18 free fermions in a polyomino of 15 squares

A B · · ·
· C D E F
· G H I J
K L M · ·
N · O · ·

A to O are unit squares. Spinless fermions fill the lowest 18 levels λₙ of the continuum −∇² in their union, which has hard walls. Bound each level and the total energy. What would spin change?

Bounds are rounded outwards (lower ones down, upper ones up). Gaps and percentages come from the printed bounds.

With area 15, the Li–Yau bound on the sum is 2π×18²/15 ≥ 135.7. Cutting the region into rectangles, and freeing each side that isn't entirely wall, lowers every level. A rectangle's levels are π² times the sum of (half-waves/length)² along x and y:

piece | size | hard on | levels/π²
AB | 2×1 | left, right, top | (1/2)² + (1/2)² = 1/2; 1 + (1/2)² = 5/4; too high: (1/2)² + (3/2)² = 5/2
CDGH | 2×2 | left | (1/4)² + 0 = 1/16; (1/4)² + (1/2)² = 5/16; (3/4)² + 0 = 9/16; (3/4)² + (1/2)² = 13/16; (1/4)² + 1 = 17/16; (3/4)² + 1 = 25/16; (5/4)² + 0 = 25/16; too high: (5/4)² + (1/2)² = 29/16
EFIJ | 2×2 | right, bottom, top | (1/4)² + (1/2)² = 5/16; (3/4)² + (1/2)² = 13/16; (1/4)² + 1 = 17/16; (3/4)² + 1 = 25/16; too high: (5/4)² + (1/2)² = 29/16
KLM | 3×1 | left, right | (1/3)² + 0 = 1/9; (2/3)² + 0 = 4/9; 1 + 0 = 1; (1/3)² + 1 = 10/9; (2/3)² + 1 = 13/9; too high: (4/3)² + 0 = 16/9
N, O | 1×1 | left, right, bottom | 1 + (1/2)² = 5/4; too high: 1 + (3/2)² = 13/4

Hard partitions raise every level:

piece | size | levels/π²
AB | 2×1 | (1/2)² + 1 = 5/4; 1 + 1 = 2; too high: (3/2)² + 1 = 13/4
CDEFGHIJ | 4×2 | (1/4)² + (1/2)² = 5/16; (1/2)² + (1/2)² = 1/2; (3/4)² + (1/2)² = 13/16; (1/4)² + 1 = 17/16; (1/2)² + 1 = 5/4; 1 + (1/2)² = 5/4; (3/4)² + 1 = 25/16; (5/4)² + (1/2)² = 29/16; 1 + 1 = 2; (1/4)² + (3/2)² = 37/16; (1/2)² + (3/2)² = 5/2; (3/2)² + (1/2)² = 5/2; too high: (5/4)² + 1 = 41/16
KN, MO | 1×2 | 1 + (1/2)² = 5/4; 1 + 1 = 2; too high: 1 + (3/2)² = 13/4
L | 1×1 | 1 + 1 = 2; too high: 1 + 2² = 5

Crouzeix–Raviart levels μₙ on triangles of diameter at most h give 1/λₙ ≤ 1/μₙ + (0.1893h)² (Liu). This proves λ₂₃ ≥ 26, which lets the Lehmann–Goerisch method turn 22 piecewise polynomial Ritz functions into lower bounds. Level by level, there are four lower bounds and two upper ones:

n | ≥ cut | ≥ enclosing 5×5 box | ≥ Liu | ≥ Lehmann | ≤ Ritz | ≤ partitioned
1 | 0.61 | 0.78 | 2.44 | 2.46139 | 2.46141 | 3.09
2 | 1.09 | 1.97 | 4.12 | 4.14660 | 4.14662 | 4.94
3 | 3.08 | 1.97 | 5.71 | 5.78055 | 5.78058 | 8.02
4 | 3.08 | 3.15 | 7.34 | 7.42305 | 7.42308 | 10.49
5 | 4.38 | 3.94 | 8.89 | 9.04606 | 9.04612 | 12.34
6 | 4.93 | 3.94 | 9.25 | 9.42231 | 9.42238 | 12.34
7 | 5.55 | 5.13 | 10.28 | 10.41949 | 10.41955 | 12.34
8 | 8.01 | 5.13 | 10.96 | 11.10773 | 11.10778 | 12.34
9 | 8.01 | 6.71 | 11.77 | 11.91007 | 11.91013 | 12.34
10 | 9.86 | 6.71 | 12.67 | 12.83100 | 12.83106 | 15.43
11 | 10.48 | 7.10 | 13.87 | 14.09961 | 14.09968 | 17.89
12 | 10.48 | 7.89 | 15.00 | 15.23552 | 15.23560 | 19.74
13 | 10.96 | 7.89 | 16.61 | 16.87484 | 16.87498 | 19.74
14 | 12.33 | 9.86 | 17.26 | 17.54670 | 17.54682 | 19.74
15 | 12.33 | 9.86 | 17.66 | 17.96274 | 17.96314 | 19.74
16 | 12.33 | 10.26 | 19.09 | 19.46105 | 19.46134 | 19.74
17 | 14.25 | 10.26 | 19.35 | 19.73919 | 19.73922 | 22.83
18 | 15.42 | 11.44 | 21.46 | 21.94533 | 21.94689 | 24.68

Below, bracketing sums the cut and partitioned columns, and the finer Liu row and the last row sum theirs. The other rows are separate runs. Rows with a polynomial degree use Lehmann–Goerisch and Ritz, on meshes that are plain or graded towards the re-entrant corners. Liu's totals are compared with the last upper bound.

method | size | total ≥ | total ≤ | gap/upper | time
bracketing | 6 and 5 pieces | 147 | 268 | 45% | –
Liu, h = 0.50 | 336 edges | 184.0 | – | 19% | 60 ms
Liu, h = 0.13 | 5664 edges | 223.7 | – | 1.6% | 0.8 s
degree 2 | 97 functions | no bound, as Ritz value 22 is 28.97 | 248.2 | – | 8 ms
degree 3 | 235 functions | 219.5 | 228.8 | 4.1% | 30 ms
degree 3, graded | 847 functions | 223.8 | 227.9 | 1.8% | 90 ms
degree 5, graded | 4171 functions | 227.4132 | 227.4164 | 0.0014% | 0.5 s

With spin ½, the 18 particles can share orbitals.

up, down | lower | upper | share of the polarized energy
17, 1 | 207.92 | 207.94 | 91%
16, 2 | 192.33 | 192.34 | 85%
15, 3 | 178.65 | 178.66 | 79%
14, 4 | 168.11 | 168.12 | 74%
13, 5 | 159.61 | 159.62 | 70%
12, 6 | 152.16 | 152.17 | 67%
11, 7 | 147.34 | 147.35 | 65%
10, 8 | 144.35 | 144.36 | 63%
9, 9 | 143.43 | 143.44 | 63%